At which order in the interaction does each density-matrix bound fail? The acetaldehyde enolate ion (H₂CCHO⁻), (8e, 7o)

The model geometry is planar Cs, with these bond lengths in Å: C1–C2 1.39; C2–O 1.25; C1–H1 1.09; C1–H2 1.09; C2–H3 1.14. Angles: O–C2–C1 131°, H1–C1–C2 121°, H2–C1–C2 121°, H3–C2–C1 111°. Dihedral: H1–C1–C2–O 0°. H is the Coulomb Hamiltonian of 8 electrons in the 7 active orbitals of a ¹A′ CASSCF/cc-pVDZ solution, with 8 inner orbitals (8 a′) kept full. The orbitals listed are the canonical Hartree–Fock orbitals of this H. This finite model is defined by its integrals in double precision, and its lower bounds say nothing about the continuum.

Orbitals (Cs labels; main atomic weights):
1 (a′): σ(C1–C2, C1–H2); C1 2s 30%, C2 2p 23%, C1 2p 19%
2 (a′): σ(C1–C2, C1–H2); C1 2p 50%, H2 1s 32%
3 (a″): π(C2–O); O 2p 56%, C2 2p 35%
4 (a″): mixed π; C1 2p 63%, O 2p 28%
5 (a″): π*(C1–C2, C2–O); C2 2p 54%, C1 2p 27%
6 (a′): σ*(C1–H2); H2 1s 46%, C1 2s 24%
7 (a′): σ*(C1–C2); C1 2p 35%, C2 2s 25%, C2 2p 20%

The determinant Φ with occupations |2222000⟩ lies at −152.2996 hartree. E is H's lowest singlet eigenvalue, in millihartree (mEh) from there, and −E will be called the correlation energy. Now let F be Φ's Fock operator and H(λ) = F + λ(H − F), with integrals again in double precision. E(λ) is its lowest singlet eigenvalue minus ⟨Φ|H(λ)|Φ⟩. How do the lower bounds on E(λ)/λ² depend on λ?

Energy bounds are rounded outwards (lower ones down, upper ones up). The gaps and percentages that follow come from the printed numbers.

⟨H⟩ is linear in the one- and two-electron density matrices (the moments), so its minimum under conditions that every state obeys is a lower bound, here certified in interval arithmetic. The minimizing moments are called the optimum. With annihilators a, occupations n = a†a and their total N, ⟨B†B⟩ ≥ 0 for any linear combination B of monomials aa (D), a†a† (Q) or a†a (G). For aaa (T1) or a†aa (T2), the three-electron terms cancel in ⟨B†B + BB†⟩ ≥ 0. The moments are spin-invariant, and obey the sum rules ⟨X(N − 8)⟩ = ⟨XS_z⟩ = 0 for X = 1 or a†a.

The orbital energies are −548, −358, −266, −56, 587, 879, 1147 mEh. As λ → 0, E/λ² tends to the MP2 energy. In it, moving electrons i,j → a,b gives −c(x² + y² − xy)/Δ, with the repulsion integrals x = (i,a|j,b) and y = (i,b|j,a), the rise Δ in orbital energies, and c = 1, 2 or 4 orderings of the indices. The largest terms are:
4,4 → 5,5: (4,5|4,5) = 111, so −111²/1286 = −9.6
2,4 → 5,7: (2,5|4,7) = 5 and (2,7|4,5) = 64, so −4×(5² + 64² − 5×64)/2148 = −7.1
1,4 → 5,7: (1,5|4,7) = −15 and (1,7|4,5) = −57, so −4×(15² + 57² − 15×57)/2338 = −4.5
2,2 → 6,6: (2,6|2,6) = 101, so −101²/2474 = −4.1
3,3 → 5,5: (3,5|3,5) = 83, so −83²/1706 = −4.0
1,4 → 5,6: (1,5|4,6) = −16 and (1,6|4,5) = −48, so −4×(16² + 48² − 16×48)/2070 = −3.5
1,2 → 6,6: (1,6|2,6) = 64, so −2×64²/2664 = −3.1
From unrounded integrals, all terms add up to −54.09 (uncertified).

Bounds on E/λ², from above by the numerically exact full-CI state Ψ, with each gap as a share of that correlation energy. Pauli caps each spin orbital at one electron, and – was not solved.
λ | weight of Φ | upper | D+Pauli | DQ | DG | DQG | DQG+T1 | DQG+T1+T2
1/32 | 0.99997 | −54.403 | −55883 (102620%) | −206.0 (279%) | −60.61 (11%) | −56.70 (4.2%) | −54.840 (0.80%) | –
1/16 | 0.99990 | −54.725 | −28256 (51533%) | −207.3 (279%) | −61.03 (12%) | −57.04 (4.2%) | −55.160 (0.79%) | –
1/8 | 0.9996 | −55.3877 | −14461 (26009%) | −210.0 (279%) | −61.91 (12%) | −57.76 (4.3%) | −55.822 (0.78%) | −55.3883 (0.0011%)
1/4 | 0.9982 | −56.7895 | −7721 (13496%) | −215.9 (280%) | −63.80 (12%) | −59.31 (4.4%) | −57.246 (0.80%) | −56.7923 (0.0049%)
1/2 | 0.9919 | −59.9632 | −4469 (7353%) | −229.7 (283%) | −68.28 (14%) | −62.95 (5.0%) | −60.556 (0.99%) | −59.9828 (0.033%)
1 | 0.956 | −68.5796 | −2756 (3919%) | −273 (298%) | −81.73 (19%) | −73.35 (7.0%) | −69.901 (1.9%) | −68.7455 (0.24%)
2 | 0.411 | −118.075 | −1821 (1442%) | −618 (423%) | −160.7 (36%) | −128.12 (8.5%) | −122.31 (3.6%) | −119.280 (1.0%)
−1/2 | 0.9945 | −49.6548 | −6356 (12700%) | −189.6 (282%) | −54.81 (10%) | −51.96 (4.6%) | −50.276 (1.3%) | −49.6614 (0.013%)
−1 | 0.981 | −46.0945 | −3550 (7602%) | −185.7 (303%) | −50.96 (11%) | −48.72 (5.7%) | −47.074 (2.1%) | −46.1278 (0.072%)
seconds at λ = 1 | – | – | 0.03 | 0.04 | 0.07 | 0.09 | 0.2 | 1.3

If a gap in E goes as λᵖ, then doubling λ multiplies the gap in E/λ² by 2ᵖ⁻².
conditions | λ | p
D+Pauli | 1/32 to 1/16 | 2 + log₂(28201.275/55828.597) = 1.0
DQ | 1/32 to 1/16 | 2 + log₂(152.575/151.597) = 2.0
DG | 1/32 to 1/16 | 2 + log₂(6.305/6.207) = 2.0
DQG | 1/32 to 1/16 | 2 + log₂(2.315/2.297) = 2.0
DQG+T1 | 1/32 to 1/16 | 2 + log₂(0.435/0.437) = 2.0
DQG+T1+T2 | 1/4 to 1/2 | 2 + log₂(0.0196/0.0028) = 4.8
To judge by these couplings: D+Pauli fails already at first order; DQ, DG, DQG and DQG+T1 get the second-order (MP2) term wrong; DQG+T1+T2 has an error that falls much faster than λ².

An eigenvalue is the least value of a condition's mean square over B with coefficients of norm 1. These are uncertified, like the moments below (– if above −10⁻⁵).
λ | 1/8 | 1/4 | 1/2 | 1 | 2 | −1/2 | −1
G at the DQ optimum | −0.010 | −0.041 | −0.17 | −0.67 | −2.0 | −0.11 | −0.30
T1 at the DQG optimum | −0.00003 | −0.00015 | −0.00067 | −0.0034 | −0.036 | −0.00038 | −0.0012
T2 at the DQG optimum | −0.00005 | −0.00023 | −0.0010 | −0.0051 | −0.058 | −0.00074 | −0.0029

At λ = 1/4, the DQ optimum violates G, for example on orbitals 1, 2 [σ(C1–C2, C1–H2)]. Take B₁ = a†₂↑a₁↓ and B₂ = a†₁↑a₂↓.
rounded mean of | Ψ | DQ
B₁†B₁ = n₁↓(1−n₂↑) = n₁↓ − n₁↓n₂↑ | 0.0004 | 0.0000
B₂†B₂ = (1−n₁↑)n₂↓ = n₂↓ − n₁↑n₂↓ | 0.0003 | −0.0001
B₁†B₂ = a†₁↓a₂↑a†₁↑a₂↓ = −a†₁↑a†₁↓a₂↓a₂↑ | −0.0001 | −0.0013
The last column's −0.0001 for B₂ is already impossible, and the cross term makes it worse. For B = B₁ + B₂, ⟨B†B⟩ = 0.0000 − 0.0001 − 2×0.0013 = −0.0027, against 0.0005 in Ψ.

At λ = 1/4, the DQG optimum violates T1, for example on orbitals 1, 2 [σ(C1–C2, C1–H2)] and 6 [σ*(C1–H2)]. For B = a₆↑a₂↑a₁↑ (braces are anticommutators), {B†, B} = n₁↑n₂↑n₆↑ + (1−n₁↑)(1−n₂↑)(1−n₆↑) = 1 − n₁↑ − n₂↑ − n₆↑ + n₁↑n₂↑ + n₁↑n₆↑ + n₂↑n₆↑ has the mean 0.00002 in Ψ, but −0.00004 in that optimum.

At λ = 1/4, the DQG optimum violates T2, for example on orbitals 4 [mixed π], 5 [π*(C1–C2, C2–O)] and 6 [σ*(C1–H2)]. Take B₁ = a†₆↓a₆↑a₅↑ and B₂ = a†₄↓a₅↑a₄↑.
rounded mean of | Ψ | DQG
{B₁†, B₁} = n₅↑n₆↑(1−n₆↓) + (1−n₅↑)(1−n₆↑)n₆↓ = n₆↓ + n₅↑n₆↑ − n₅↑n₆↓ − n₆↑n₆↓ | 0.000081 | 0.000010
{B₂†, B₂} = n₄↑(1−n₄↓)n₅↑ + (1−n₄↑)n₄↓(1−n₅↑) | 0.000029 | 0.000006
{B₁†, B₂} = −[n₅↑ + (1−n₅↑)]a†₄↓a†₆↑a₆↓a₄↑ = −a†₄↓a†₆↑a₆↓a₄↑ | −0.000022 | −0.000048
In the last column the cross term's size exceeds the Cauchy–Schwarz limit √(0.000010×0.000006) = 0.000008. For B = B₁ + B₂, ⟨B†B + BB†⟩ = 0.000010 + 0.000006 − 2×0.000048 = −0.000080, against 0.000066 in Ψ.

At λ = 2, the DQ optimum violates G, for example on orbitals 1 [σ(C1–C2, C1–H2)], 4 [mixed π], 5 [π*(C1–C2, C2–O)] and 7 [σ*(C1–C2)]. Take B₁ = a†₁↑a₇↑ and B₂ = a†₄↓a₅↓.
rounded mean of | Ψ | DQ
B₁†B₁ = (1−n₁↑)n₇↑ = n₇↑ − n₁↑n₇↑ | 0.046 | 0.373
B₂†B₂ = (1−n₄↓)n₅↓ = n₅↓ − n₄↓n₅↓ | 0.307 | −0.130
B₁†B₂ = a†₇↑a₁↑a†₄↓a₅↓ = −a†₄↓a†₇↑a₅↓a₁↑ | 0.025 | 0.709
The last column's −0.130 for B₂ is already impossible, and the cross term makes it worse. For B = B₁ − B₂, ⟨B†B⟩ = 0.373 − 0.130 − 2×0.709 = −1.175, against 0.303 in Ψ.

At λ = −1, the DG optimum violates Q, for example on orbitals 3 [π(C2–O)], 4 [mixed π] and 5 [π*(C1–C2, C2–O)]. Take B₁ = a†₅↑a†₅↓, B₂ = a†₄↑a†₄↓ and B₃ = a†₃↑a†₃↓.
rounded mean of | Ψ | DG
B₁†B₁ = (1−n₅↑)(1−n₅↓) = 1 − n₅↑ − n₅↓ + n₅↑n₅↓ | 0.9857 | 0.9875
B₂†B₂ = (1−n₄↑)(1−n₄↓) = 1 − n₄↑ − n₄↓ + n₄↑n₄↓ | 0.0052 | 0.0055
B₃†B₃ = (1−n₃↑)(1−n₃↓) = 1 − n₃↑ − n₃↓ + n₃↑n₃↓ | 0.0018 | 0.0023
B₁†B₂ = a₅↓a₅↑a†₄↑a†₄↓ = a†₄↑a†₄↓a₅↓a₅↑ | 0.0705 | 0.0725
B₁†B₃ = a₅↓a₅↑a†₃↑a†₃↓ = a†₃↑a†₃↓a₅↓a₅↑ | 0.0415 | 0.0503
B₂†B₃ = a₄↓a₄↑a†₃↑a†₃↓ = a†₃↑a†₃↓a₄↓a₄↑ | 0.0030 | 0.0012
For B = B₁ − 6B₂ − 7B₃, the last column gives ⟨B†B⟩ = 0.9875 + 36×0.0055 + 49×0.0023 − 12×0.0725 − 14×0.0503 + 84×0.0012 = −0.1752, against 0.0861 in Ψ.

The DQ gap is 16 times the DG gap with repulsion (λ = 1), and 29 times it with attraction (λ = −1).